Casimir inequalities for a spin-½ Heisenberg strip with three sites, two squares and seven pentagons per cell

Each cell n ∈ ℤ has spins aₙ, bₙ and cₙ of length ½ (ħ = 1), and

H = Σₙ [−aₙ·bₙ + 2 aₙ·cₙ − aₙ·bₙ₊₁ − bₙ·cₙ₊₁ − cₙ·cₙ₊₁ − cₙ·aₙ₊₂].

Bound the ground-state energy per cell, e, in exact rationals by adding angular momenta.

Bounds and percentage ranges are rounded outwards (lower ends down, upper ends up), but a fraction's decimal after ≈ is rounded to the nearest. The gap and percentages come from the printed bounds.

Averaged over n, let x = ⟨aₙ·bₙ⟩, y = ⟨aₙ·cₙ⟩, z = ⟨aₙ·bₙ₊₁⟩, u = ⟨bₙ·cₙ₊₁⟩, v = ⟨cₙ·cₙ₊₁⟩ and w = ⟨cₙ·aₙ₊₂⟩, so that e = −x + 2y − z − u − v − w. A block here is two groups of spins, with one coupling inside each and one between them. The pairs in a group of total length A add up to [A(A + 1) − Σs(s + 1)]/2, and groups of lengths A ≥ B have a scalar product in [−B(A + 1), AB]. A block's lowest level is a linear inequality on the means, and a linear program combines these.

Single bonds give x ≤ 1/4, y ≥ −3/4, z ≤ 1/4, u ≤ 1/4, v ≤ 1/4 and w ≤ 1/4, so e ≥ −1/4 − 3/2 − 1/4 − 1/4 − 1/4 − 1/4 = −11/4 = −2.75. Such blocks of three, four, five or six gain nothing in x, y, z, u, v and w alone.

Bring in the uncoupled p = ⟨bₙ·cₙ⟩, which must cancel in the end:
- With a₁ + c₁ of length 0 or 1, −2 b₁·(a₁ + c₁) + a₁·c₁ is at least 0 − 3/4 = −3/4 or −1 + 1/4 = −3/4, so −2x + y − 2p ≥ −3/4.
- With b₁ + c₁ of length 0 or 1, −2 c₂·(b₁ + c₁) + b₁·c₁ is at least 0 − 3/4 = −3/4 or −1 + 1/4 = −3/4, so −2u − 2v + p ≥ −3/4.
Then e = −(1/2)x + (1/4)(−2x + y − 2p) + (7/4)y − z + (1/2)(−2u − 2v + p) − w ≥ −1/8 − 3/16 − 21/16 − 1/4 − 3/8 − 1/4 = −5/2 = −2.5. An optimal point is x = 1/4, y = −3/4, z = 1/4, u = 1/4, v = 0, w = 1/4, p = −1/4.

Bring in the uncoupled q = ⟨cₙ·aₙ₊₁⟩ and r = ⟨aₙ·cₙ₊₁⟩, which must cancel in the end:
- With a₁ + c₂ of length 0 or 1, −2 b₁·(a₁ + c₂) + a₁·c₂ is at least 0 − 3/4 = −3/4 or −1 + 1/4 = −3/4, so −2x − 2u + r ≥ −3/4.
- With a₂ + c₂ of length 0 or 1, −2 c₁·(a₂ + c₂) + a₂·c₂ is at least 0 − 3/4 = −3/4 or −1 + 1/4 = −3/4, so y − 2v − 2q ≥ −3/4.
- With a₁ + c₁ of length 0 or 1, −2 c₂·(a₁ + c₁) + a₁·c₁ is at least 0 − 3/4 = −3/4 or −1 + 1/4 = −3/4, so y − 2v − 2r ≥ −3/4.
- With c₂ + a₃ of length 0 or 1, −2 c₁·(c₂ + a₃) + c₂·a₃ is at least 0 − 3/4 = −3/4 or −1 + 1/4 = −3/4, so −2v − 2w + q ≥ −3/4.
Then e = (1/2)(−2x − 2u + r) + (5/3)y + (1/12)(y − 2v − 2q) + (1/4)(y − 2v − 2r) − z + (1/6)(−2v − 2w + q) − (2/3)w ≥ −3/8 − 5/4 − 1/16 − 3/16 − 1/4 − 1/8 − 1/6 = −29/12 ≈ −2.4167. An optimal point is x = 1/4, y = −3/4, z = 1/4, u = 1/12, v = 1/12, w = 1/4, p = −1/4, q = −1/12, r = −1/12.

All two-group blocks of up to six among nine consecutive spins (ordered a₁, b₁, c₁, a₂, …), with 24 unknowns, give e ≥ −621/260 ≈ −2.3885 from 16 inequalities, a separate certificate that is not printed. The uncoupled p, q and r were picked with hindsight, by trying subsets of the means in this program's certificate.

From above, take products of blocks in which two groups at full length are coupled to their least total spin. The projection theorem gives the moments, and a bond between blocks has their product. Periods of 1, 2 and 3 cells were searched.
- Single spins, repeated every three cells: point a₁, a₂, b₂, c₃ up and b₁, c₁, c₂, a₃, b₃ down. Then x = (−1/4 + 2×1/4)/3 = 1/12, y = −1/4, z = (2×1/4 − 1/4)/3 = 1/12, u = 1/4, v = (1/4 − 2×1/4)/3 = −1/12 and w = (2×1/4 − 1/4)/3 = 1/12, so e ≤ −11/12 ≈ −0.9167.
- Pairs, repeated every cell: couple a₁ with c₁ to a singlet, so that ⟨a₁·c₁⟩ = −3/4; point b₁ up. Then x = 0, y = −3/4, z = 0, u = 0, v = 0 and w = 0, so e ≤ −3/2 = −1.5.
- Up to four spins: nothing lower was found.

Numerically, weighted clusters of 13 spins certify e ≥ −1.922 (3 s for the best cluster tried), and a matrix-product state of bond dimension 32 certifies e ≤ −1.865 (3 s). The gap between the rational bounds −621/260 (from all two-group blocks) and −3/2 is 0.888, about 48% of |e| ≈ 1.865. By the numerical bounds, the rational lower bound's own error is 52 to 59% of that gap.

The matrix-product state has x = 0.107, y = −0.633, z = 0.172, u = 0.158, v = 0.048, w = 0.115, p = −0.112, q = −0.050 and r = −0.041 (uncertified). Its excess over −29/12 is the sum of each inequality's slack times its multiplier:

inequality | slack | multiplier | product
−2x − 2u + r ≥ −3/4 | 0.179 | 1/2 | 0.090
y ≥ −3/4 | 0.117 | 5/3 | 0.195
y − 2v − 2q ≥ −3/4 | 0.121 | 1/12 | 0.010
y − 2v − 2r ≥ −3/4 | 0.103 | 1/4 | 0.026
z ≤ 1/4 | 0.078 | 1 | 0.078
−2v − 2w + q ≥ −3/4 | 0.374 | 1/6 | 0.062
w ≤ 1/4 | 0.135 | 2/3 | 0.090

These products, from the rounded means, add up to 0.551.